Ising model on the fcc lattice, with J₁, J₂, J₄ and h

The infinite fcc lattice consists of the integer points (x, y, z) with x + y + z even, with metric R² = x² + y² + z². Each site has a spin σ = ±1, and H = Σ J σᵢσⱼ − Σ h σᵢ, counting each pair once, with couplings labelled by symmetry class.

class | R² | example | pairs per site
1 | 2 | (0,0,0) to (1,1,0) | 6
2 | 4 | (0,0,0) to (2,0,0) | 3
4 | 8 | (0,0,0) to (2,2,0) | 6

Bound the ground-state energy per site, E₀, for (J₁, J₂, J₄, h) = (3, −2, 1, 1), (−6, 3, 2, 1), (3, −1, 2, 39), (4, 1, 1, 46) and (10, 2, −1, 40).

With spatial averages M = ⟨σ⟩ and C = ⟨σᵢσⱼ⟩, the energy per site is E = 6J₁C₁ + 3J₂C₂ + 6J₄C₄ − hM. An inequality that holds in every state of a small cluster can be averaged over all the cluster's symmetry images. That makes it a linear constraint on these moments in any configuration, periodic or not. Below, a, b, c, … are the values on a cluster's sites, in order, and brackets give the classes of their pairs. Each step adds a constraint that the last optimum violates, and minimizes E again. The steps were picked from a wider search, with the final certificate known.

For (3, −2, 1, 1), E = −M + 18C₁ − 6C₂ + 6C₄. Term by term, E ≥ −31 at the moments (M, C₁, C₂, C₄) = (1, −1, 1, −1).
On the pair a (0,0,0), b (2,2,0) [in class 4], L₁ = ⟨(1−a)(1−b)⟩ = 1 − 2M + C₄ ≥ 0. It was −2 at the last optimum; now linear programming gives E ≥ −30 at (0, −1, 1, −1).
On the equilateral triangle a (0,0,0), b (1,1,0), c (1,0,1) [all pairs in class 1], ⟨(a+b+c)²⟩ = 3 + 6C₁ ≥ 1, as the sum is odd, so L₂ = 1 + 3C₁ ≥ 0. It was −2; now E ≥ −18 at (0, −1/3, 1, −1).
On (0,0,0), (2,0,0), (0,2,0) [ab, ac in class 2; bc in 4], (b+c−a)² ≥ 1 gives L₃ = 1 − 2C₂ + C₄ ≥ 0. It was −2; now E ≥ −12 at (0, −1/3, 0, −1).
On (2,0,0), (0,2,0), (0,0,2) [all pairs in class 4], (a+b+c)² ≥ 1 gives L₄ = 1 + 3C₄ ≥ 0. It was −2; now E ≥ −31/3 at (1/3, −1/3, 1/3, −1/3).
On the regular tetrahedron a (0,0,0), b (1,1,0), c (1,0,1), d (0,1,1) [all pairs in class 1], ⟨(a+b+c+d−1)²⟩ = 5 − 8M + 12C₁ ≥ 1, so L₅ = 1 − 2M + 3C₁ ≥ 0. It was −2/3; now E ≥ −10 at (0, −1/3, 1/3, −1/3).
The certificate is E + 10 = (11/2)L₂ + 3L₃ + L₄ + (1/2)L₅, in which no term is negative. From above, a search of periodic cells suggests σ = −1 only where 2x + z ≡ 0, 1 mod 4 (4-site cell, chalcopyrite-like order). Per cell 16 of 24, 4 of 12 and 16 of 24 pairs are antiparallel, which matches the optimum, so E₀ = −10.
Relative to the ordering energy (a uniformly random configuration’s energy minus this one’s), 10, the gap went 210%, 200%, 80%, 20%, 3.3%, 0, and dropping one constraint reopens it to 110% (L₂), 40% (L₃), 20% (L₄) or 3.3% (L₅). The simpler choice of σ = −1 only where y ≡ 0 mod 2 (2-site cell, L1₀ order) has moments (0, −1/3, 1, 1), so the certificate's nonzero term is L₄ = 4, and it lies 4 above the lower bound.

For (−6, 3, 2, 1), E = −M − 36C₁ + 9C₂ + 12C₄. With L₁ to L₅, E ≥ −148/3 at (1/3, 1, −1, −1/3).
On (0,0,0), (1,1,0), (2,2,0) [ab, bc in 1; ac in 4], (a−b+c)² ≥ 1 gives L₆ = 1 − 2C₁ + C₄ ≥ 0. It was −4/3; now E ≥ −34 at (1, 1, −1, 1).
On (0,0,0), (2,0,0) [in class 2], L₇ = ⟨(1−a)(1−b)⟩ = 1 − 2M + C₂ ≥ 0. It was −2; now E ≥ −33 at (0, 1, −1, 1).
On (0,0,0), (2,0,0), (1,1,0) [ac, bc in 1; ab in 2], (a+b−c)² ≥ 1 gives L₈ = 1 − 2C₁ + C₂ ≥ 0. It was −2; now E ≥ −58/3 at (1/3, 1/3, −1/3, −1/3).
On the centred square a (0,0,0), b (2,0,0), c (1,1,0), d (0,2,0), e (2,2,0) [ac, bc, cd, ce in 1; ab, ad, be, de in 2; ae, bd in 4], ⟨(a+b−c+d+e)²⟩ = 5 − 8C₁ + 8C₂ + 4C₄ ≥ 1, so L₉ = 1 − 2C₁ + 2C₂ + C₄ ≥ 0. It was −2/3; now E ≥ −37/2 at (1/2, 1/2, 0, 0).
On the sites of L₉, ⟨(a+b−2c+d+e−1)²⟩ = 9 − 4M − 16C₁ + 8C₂ + 4C₄ ≥ 1, so L₁₀ = 2 − M − 4C₁ + 2C₂ + C₄ ≥ 0. It was −1/2; now E ≥ −18 at (0, 1/2, 0, 0).
The certificate is E + 18 = 10L₆ + 5L₈ + L₉ + L₁₀. Take σ = −1 only where x + y − z ≡ 0, 2 mod 8 (4-site cell). Per cell 6 of 24, 6 of 12 and 12 of 24 pairs are antiparallel, which matches the optimum, so E₀ = −18.
Relative to the ordering energy, 18, the gap went 174%, 89%, 83%, 7.4%, 2.8%, 0, and dropping one constraint reopens it to 37% (L₆), 28% (L₈), 3.7% (L₉) or 2.8% (L₁₀). For general couplings the multipliers are (6J₄ − 3J₁ − 3J₂ − h)/2 on L₆, −3J₁ − 6J₄ − h on L₈, (3J₁ + 3J₂ + 6J₄ − h)/2 on L₉ and h on L₁₀. Varying h alone, the proof holds for 0 ≤ h ≤ 3. Above 3 the structure is beaten by σ = +1 everywhere, with moments (1, 1, 1, 1).

For (3, −1, 2, 39), E = −39M + 18C₁ − 3C₂ + 12C₄. With L₁ to L₁₀, E ≥ −24 at (1, 1/3, 1, 1).
On (0,0,0), (1,1,0) [in class 1], L₁₁ = ⟨(1−a)(1−b)⟩ = 1 − 2M + C₁ ≥ 0. It was −2/3; now E ≥ −21 at (1/2, 0, 1/2, 0).
On the regular octahedron a (1,0,−1), b (1,−1,0), c (0,0,0), d (2,0,0), e (1,1,0), f (1,0,1) [ab, ac, ad, ae, bc, bd, bf, ce, cf, de, df, ef in 1; af, be, cd in 2], ⟨(a+b+c+d+e+f−3)²⟩ = 15 − 36M + 24C₁ + 6C₂ ≥ 1, so L₁₂ = 7 − 18M + 12C₁ + 3C₂ ≥ 0. It was −1/2; now E ≥ −144/7 at (3/7, −1/21, 3/7, −1/7).
On the regular tetrahedron a (0,0,0), b (2,2,0), c (2,0,2), d (0,2,2) [all pairs in class 4], ⟨(a+b+c+d−1)²⟩ = 5 − 8M + 12C₄ ≥ 1, so L₁₃ = 1 − 2M + 3C₄ ≥ 0. It was −2/7; now E ≥ −81/4 at (1/2, 1/24, 1/2, 0).
On the tetrahedron a (0,0,0), b (2,0,0), c (0,2,0), d (0,0,2) [ab, ac, ad in 2; bc, bd, cd in 4], ⟨(b+c+d−a−1)²⟩ = 5 − 4M − 6C₂ + 6C₄ ≥ 1, so L₁₄ = 2 − 2M − 3C₂ + 3C₄ ≥ 0. It was −1/2; now E ≥ −19 at (1/2, 1/12, 1/3, 0).
The certificate is E + 19 = 3L₁ + (3/2)L₁₂ + (1/2)L₁₃ + (5/2)L₁₄. Take σ = −1 only where 2y − z ≡ 0, 3 mod 8 (8-site cell). Per cell 22 of 48, 8 of 24 and 24 of 48 pairs are antiparallel, which matches the optimum, so E₀ = −19.
Relative to the ordering energy, 19, the gap went 26%, 11%, 8.3%, 6.6%, 0, and dropping one constraint reopens it to 3.5% (L₁), 7.9% (L₁₂), 1.8% (L₁₃) or 6.6% (L₁₄). As C₁ = 1/12 − (9/8)L₁ + (1/12)L₁₂ + (7/24)L₁₃ + (1/12)L₁₄, any configuration within ε of E₀ has 1/12 − (3/8)ε ≤ C₁ ≤ 1/12 + (7/12)ε.

For (4, 1, 1, 46), E = −46M + 24C₁ + 3C₂ + 6C₄. With L₁ to L₁₄, E ≥ −101/5 at (3/5, 1/5, 7/15, 1/5).
The certificate is E + 101/5 = (18/5)L₁ + (12/5)L₁₁ + (9/5)L₁₂ + (4/5)L₁₄. Take σ = −1 only where 2x + z ≡ 0 mod 5 (5-site cell, D1ₐ order). Per cell 12 of 30, 4 of 15 and 12 of 30 pairs are antiparallel, which matches the optimum, so E₀ = −101/5.
Relative to the ordering energy, 101/5, dropping one constraint reopens the gap to 4.0% (L₁), 4.0% (L₁₁), 14% (L₁₂) or 1.8% (L₁₄). The simpler choice of σ = −1 only where 2x + z ≡ 0 mod 4 (4-site cell, D0₂₂ order) has moments (1/2, 0, 2/3, 1/3), so the certificate's nonzero term is L₁ = 1/3, and it lies (18/5)·(1/3) = 6/5 above the lower bound.

For (10, 2, −1, 40), E = −40M + 60C₁ + 6C₂ − 6C₄. With L₁ to L₁₄, E ≥ −32 at (0, −1/3, −1, 1).
On a (1,0,−1), b (0,1,−1), c (0,0,0), d (2,0,0), e (1,1,0), f (2,2,0), g (1,0,1), k (0,1,1) [ab, ac, ad, ae, bc, be, ce, cg, ck, de, dg, ef, eg, ek, gk in 1; ag, bk, cd, df in 2; af, ak, bd, bf, bg, dk, fg, fk in a further class 3, with R² = 6; cf in 4], ⟨(a+b+2c+d+e−f+g+k−2)²⟩ = 15 − 28M + 36C₁ + 6C₂ − 4C₄ ≥ 1, so L₁₅ = 7 − 14M + 18C₁ + 3C₂ − 2C₄ ≥ 0. It was −4; now E ≥ −24 at (0, −1/3, 1/3, 1).
On a (0,0,0), b (2,0,0), c (1,1,0), d (0,2,0), e (1,0,1), f (0,1,1), g (2,1,1), k (1,2,1), l (1,1,2), add these lines, whose means follow the arrows:
  −(b + d) − 2(a + c + e + f + g + k + l) → −16M
  6(bg + dk) + 2(ac + ae + af + be + ce + cf + cg + ck + df + ef + eg + el + fk + fl + gk + gl + kl) + bc + cd → 48C₁
  2(cl + ek + fg) + ab + ad → 8C₂
  −12bd → −12C₄
  2(ag + ak + al) + bl + dl − 4(bk + dg) → 0, in class 3
Over 2⁹ states the least sum is −20, so L₁₆ = 5 − 4M + 12C₁ + 2C₂ − 3C₄ ≥ 0. It was −4/3; now E ≥ −23 at (1/4, −1/6, 1/2, 1).
The certificate is E + 23 = 8L₅ + (3/2)L₁₅ + (3/4)L₁₆ + (3/4)(1 − C₄). Take σ = −1 only at (0,0,0), (0,1,1), (0,1,3), with periods (2,2,0), (2,0,2), (0,2,2) (8-site cell). Per cell 28 of 48, 6 of 24 and 0 of 48 pairs are antiparallel, which matches the optimum, so E₀ = −23.
Relative to the ordering energy, 23, the gap went 39%, 4.3%, 0, and dropping one constraint reopens it to 9.7% (L₅), 6.5% (L₁₅) or 4.3% (L₁₆). As C₂ = 1/2 − 2L₅ + (1/4)L₁₅ + (1/8)L₁₆ − (7/8)(1 − C₄), any configuration within ε of E₀ has 1/2 − (7/6)ε ≤ C₂ ≤ 1/2 + (1/6)ε.

The searches whose results were kept took 2 s.